A parabolic quantum dot with Dresselhaus coupling in a magnetic field

An electron in the continuum plane has H = ½π² + 4.5r² + 0.75(σ_xπ_x − σ_yπ_y) + ½σ_z, with π = p + 1.25(−y, x) for a field B = 2.5, Pauli matrices σ and ħ = m = e = 1. Enclose E, the lowest level with J = L_z − σ_z/2 = −5/2.

Bounds, including intermediate ones, are rounded outwards (lower ones down, upper ones up). Relative gaps and percentages come from the printed numbers.

The Fock–Darwin frequencies are Ω = √(9 + 1.5625) = 3.25 and Ω ± B/2 = 4.5 and 2. With n₊ and n₋ circular quanta, L_z = n₊ − n₋ and the energy is 3.25 + 4.5n₊ + 2n₋ + ½σ_z. The coupling raises n₊ while turning ↓ to ↑, with the squared element (0.75·4.5)²(n₊ + 1)/3.25 = (729/208)(n₊ + 1), and raises n₋ while turning ↑ to ↓, with (9/13)(n₋ + 1). The sector is a chain with energies aᵢ and bonds bᵢ from i to i + 1:
i | n₊, n₋, spin | aᵢ | bᵢ²
0 | 0, 2, ↑ | 7.75 | 27/13
1 | 0, 3, ↓ | 8.75 | 729/208
2 | 1, 3, ↑ | 14.25 | 36/13
3 | 1, 4, ↓ | 15.25 | 729/104
4 | 2, 4, ↑ | 20.75 | 45/13
5 | 2, 5, ↓ | 21.75 | 2187/208
6 | 3, 5, ↑ | 27.25 | 54/13
7 | 3, 6, ↓ | 28.25 | 729/52

Read as a gauge field, the coupling costs 0.5625, and the diamagnetic inequality gives H ≥ 3 − 0.5625 − 0.5 = 1.9375. Completing a square on each mode instead leaves 3.25 − 0.5 − 81/104 for ↓ and 3.25 + 0.5 − 9/26 for ↑, so H ≥ 205/104.

Cutting the chain gives upper bounds. For lower bounds, Cauchy–Schwarz trades each bond b of the tail for shifts −w and −b²/w of its two sites. If the tail then stays above ε, there are at most as many levels below ε as negative pivots dᵢ = aᵢ − ε − bᵢ²/dᵢ₊₁.

Keep 3 sites, with w alternating between 0.34 and 0.54 from b₂ on. Site 3 becomes 15.25 − 0.54 − (36/13)/0.34 ≥ 6.5652, and site 4 becomes 20.75 − 0.34 − (729/104)/0.54 ≥ 7.4292. Every two sites these rise by 4.5 and 0.0096. At ε = 6.5472:
  d₂ = 7.7028 − 0.34 ≈ 7.3628
  d₁ = 2.2028 − (729/208)/7.3628 ≈ 1.726784
  d₀ = 1.2028 − (27/13)/1.726784 ≈ 0.000031
With no negative pivots, E ≥ 6.5472. The plain cut at ε = 6.5557 has
  d₂ = 7.6943
  d₁ = 2.1943 − (729/208)/7.6943 ≈ 1.73879
  d₀ = 1.1943 − (27/13)/1.73879 ≈ −0.00016
With one negative pivot, E ≤ 6.5557.

Keep 6 sites, with w alternating between 0.54 and 0.2 from b₅ on. Site 6 becomes 27.25 − 0.2 − (2187/208)/0.54 ≥ 7.57884615, and site 7 becomes 28.25 − 0.54 − (54/13)/0.2 ≥ 6.94076923. Every two sites these rise by 0.0096 and 3.0. At ε = 6.54727774:
  d₅ = 15.20272226 − 0.54 ≈ 14.66272
  d₄ = 14.20272226 − (45/13)/14.66272 ≈ 13.966645
  d₃ = 8.70272226 − (729/104)/13.966645 ≈ 8.2008397
  d₂ = 7.70272226 − (36/13)/8.2008397 ≈ 7.36504577
  d₁ = 2.20272226 − (729/208)/7.36504577 ≈ 1.726851804
  d₀ = 1.20272226 − (27/13)/1.726851804 ≈ 0.000000016
With no negative pivots, E ≥ 6.54727774. The plain cut at ε = 6.54727807 has
  d₅ = 15.20272193
  d₄ = 14.20272193 − (45/13)/15.2027 ≈ 13.97503
  d₃ = 8.70272193 − (729/104)/13.97503 ≈ 8.2011405
  d₂ = 7.70272193 − (36/13)/8.2011405 ≈ 7.365057825
  d₁ = 2.20272193 − (729/208)/7.365057825 ≈ 1.72685225245
  d₀ = 1.20272193 − (27/13)/1.72685225245 ≈ −0.0000000018
With one negative pivot, E ≤ 6.54727807.

In exact arithmetic, with gaps relative to the oscillator energy 3.25:
sites | first w | lower | upper | relative gap | seconds
1 | 1.3 | 6.4 | 7.8 | 0.43 | 0.03
2 | 0.54 | 6.52 | 6.73 | 0.065 | 0.04
3 | 0.34 | 6.5472 | 6.5557 | 0.0026 | 0.04
4 | 0.54 | 6.54723 | 6.54778 | 1.7e-4 | 0.04
5 | 0.24 | 6.5472775 | 6.5472867 | 2.8e-6 | 0.04
6 | 0.54 | 6.54727774 | 6.54727807 | 1.0e-7 | 0.05
8 | 0.54 | 6.54727776566 | 6.54727776575 | 2.8e-11 | 0.05

The eigenstate's weights on sites 0 to 5 are about 0.57359, 0.39950, 0.02581, 0.00106, 3.8e-5 and 6.1e-7 (uncertified). They give ⟨σ_z⟩ ≈ 0.199. Second-order perturbation theory from site 0 gives 7.75 − (27/13)/1 ≈ 5.673, which is below the best lower bound by 27% of 3.25.

The lowest level at six values of J:
J | without the coupling | lower | upper
3/2 | 7.25 | 6.16819 | 6.16820
1/2 | 2.75 | 2.16390 | 2.16391
−1/2 | 3.75 | 3.12937 | 3.12938
−3/2 | 5.75 | 4.80189 | 4.80190
−5/2 | 7.75 | 6.54727 | 6.54728
−7/2 | 9.75 | 8.33126 | 8.33127
Of these, J = 1/2 is the lowest. Any other J has n₊ ≥ 2 or n₋ ≥ 4, so its quanta carry at least 8. Completing squares with a share 0.3 of that energy absorbs the coupling, and leaves at least 3.25 + 0.7·8 + min(−0.5 − (81/104)/0.3, 0.5 − (9/26)/0.3) ≥ 5.753, so J = 1/2 is the ground state.